Ground-state energy in 7 dimensions of matter with the exponential repulsion exp(−10r)

Identical classical particles lie in 7 dimensions at mean density 1, with the pair energy v(r) = exp(−10r). Bound e₀, the infimum of the energy per particle e over all periodic configurations, with any cell and any number of particles in it.

Bounds are rounded outwards (lower ones down, upper ones up). Gaps come from the printed bounds, and shares of the slack are rounded so that they add up.

The potential is a mixture of Gaussians, v = ∫ exp(−τr²) dμ with dμ = 5 exp(−25/τ) dτ/√(πτ³). Each is positive and has a positive transform, so it contributes at least the larger of 0 and [(π/τ)^(7/2) − 1]/2. So split v at τ = π into the narrow part s and the wide part w, with ŵ(k) = ∫₀^π (π/τ)^(7/2) exp(−π²k²/τ) dμ. Poisson summation gives
e = b + ½ Σ n s(r) + ½ Σ m ŵ(k),
where n is the mean number of partners at distance r, m ≥ 0 is the Bragg intensity at |k| > 0 (1 for each reciprocal vector of a lattice), and transforms use exp(−2πik·x). Both sums are nonnegative, as in Onsager's argument, so e₀ ≥ b = [ŵ(0) − w(0)]/2 ≈ (0.0001038376 − 0.0000662343)/2, which rounds down to 0.000018801.

The lowest six of 8 crystals, with both sums taken over all shells and their tails bounded:
crystal | first two r (n) | ½ Σ n s | first two k (m) | ½ Σ m ŵ | e, at most
D₇⁺ | 1.323 (64), 1.414 (84) | 0.00005981 | 1.323 (64), 1.414 (84) | 0.00001073 | 0.00008935
E₇ | 1.346 (126), 1.903 (756) | 0.00006219 | 1.287 (56), 1.486 (126) | 0.00001112 | 0.00009212
E₇* | 1.287 (56), 1.486 (126) | 0.00006561 | 1.346 (126), 1.903 (756) | 0.00001104 | 0.00009546
D₇ | 1.281 (84), 1.811 (574) | 0.00008624 | 1.104 (14), 1.461 (128) | 0.00001395 | 0.00011900
D₇* | 1.104 (14), 1.461 (128) | 0.00011704 | 1.281 (84), 1.811 (574) | 0.00001339 | 0.00014924
A₇ | 1.219 (56), 1.724 (420) | 0.000114466 | 1.085 (16), 1.421 (56) | 0.000016160 | 0.00014943

The sums can't both be small. For any radial Schwartz function g, Σ n g(r) − Σ m ĝ(k) = ĝ(0) − g(0), so g ≤ s and ĝ ≥ −ŵ give Cohn and Kumar's bound e₀ ≥ b + [ĝ(0) − g(0)]/2. One shell, the same in r and k, satisfies this identity for every cubic in x = πr² times e⁻ˣ if 8x² − 66x + 99 = 0 and n = m = eˣ/((4/7)x − 1). The larger root is x = 6.279, so r = 1.4138 and n = 206.1. A cubic can thus gain at most (206.1/2)(4.528×10⁻⁷ + 9.112×10⁻⁸), which rounds up to 5.61×10⁻⁵. With x = πr² and y = πk², the transform takes x, x², x³ times e⁻ˣ to 3.5 − y, 15.75 − 9y + y², 86.625 − 74.25y + 16.5y² − y³ times e⁻ʸ. So
g = (8.438×10⁻⁵ + (1.946×10⁻⁵)x + (1.567×10⁻⁵)x² − (2.363×10⁻⁶)x³) e⁻ˣ has
ĝ = (0.000194597625 + (1.496275×10⁻⁵)y − (2.33195×10⁻⁵)y² + (2.363×10⁻⁶)y³) e⁻ʸ.
Interval arithmetic proves both inequalities for this pair, which gains 5.51088125×10⁻⁵: e₀ ≥ 0.000073.

Optimized polynomials, verified in the same way. Gaps are relative to the upper bound. The shells (uncertified) are the first with a weight over 0.001 in the relaxed optimum, the cheapest n, m ≥ 0 that obey Poisson's formula to that degree. No configuration need have them.
degree | r (n) | k (m) | lower bound | gap | seconds
3 | 1.414 (206) | 1.414 (206) | 0.0000748 | 16% | 0.09
7 | 1.374 (154), 2.037 (1574) | 1.374 (154), 2.037 (1574) | 0.00008421 | 5.8% | 0.1
11 | 1.368 (147), 1.988 (1161) | 1.368 (147), 1.988 (1161) | 0.00008569 | 4.1% | 0.2
19 | 1.366 (145), 1.972 (1041) | 1.366 (145), 1.972 (1041) | 0.00008610 | 3.6% | 0.2
31 | 1.366 (145), 1.971 (1031) | 1.366 (145), 1.971 (1031) | 0.00008612 | 3.6% | 0.4
So 0.00008612 ≤ e₀ ≤ 0.00008935.

On the D₇⁺ crystal, the slack n (s − g)/2 or m (ŵ + ĝ)/2 of the last g is shared as 34.9% at r = 1.323, 25.9% at r = 1.414, 1.5% at r = 1.936, 18.7% at k = 1.323, 15.6% at k = 1.414, 1.3% at k = 1.936 and 2.1% farther out.

With the g of degree 31, Σ n (s − g) is at most twice the gap of 3.23×10⁻⁶ in any configuration at least as good as the best crystal here. For r ≤ 1.1, s − g ≥ 7.1×10⁻⁶, so a particle averages at most 0.91 partners there, where an ideal gas has 9.2.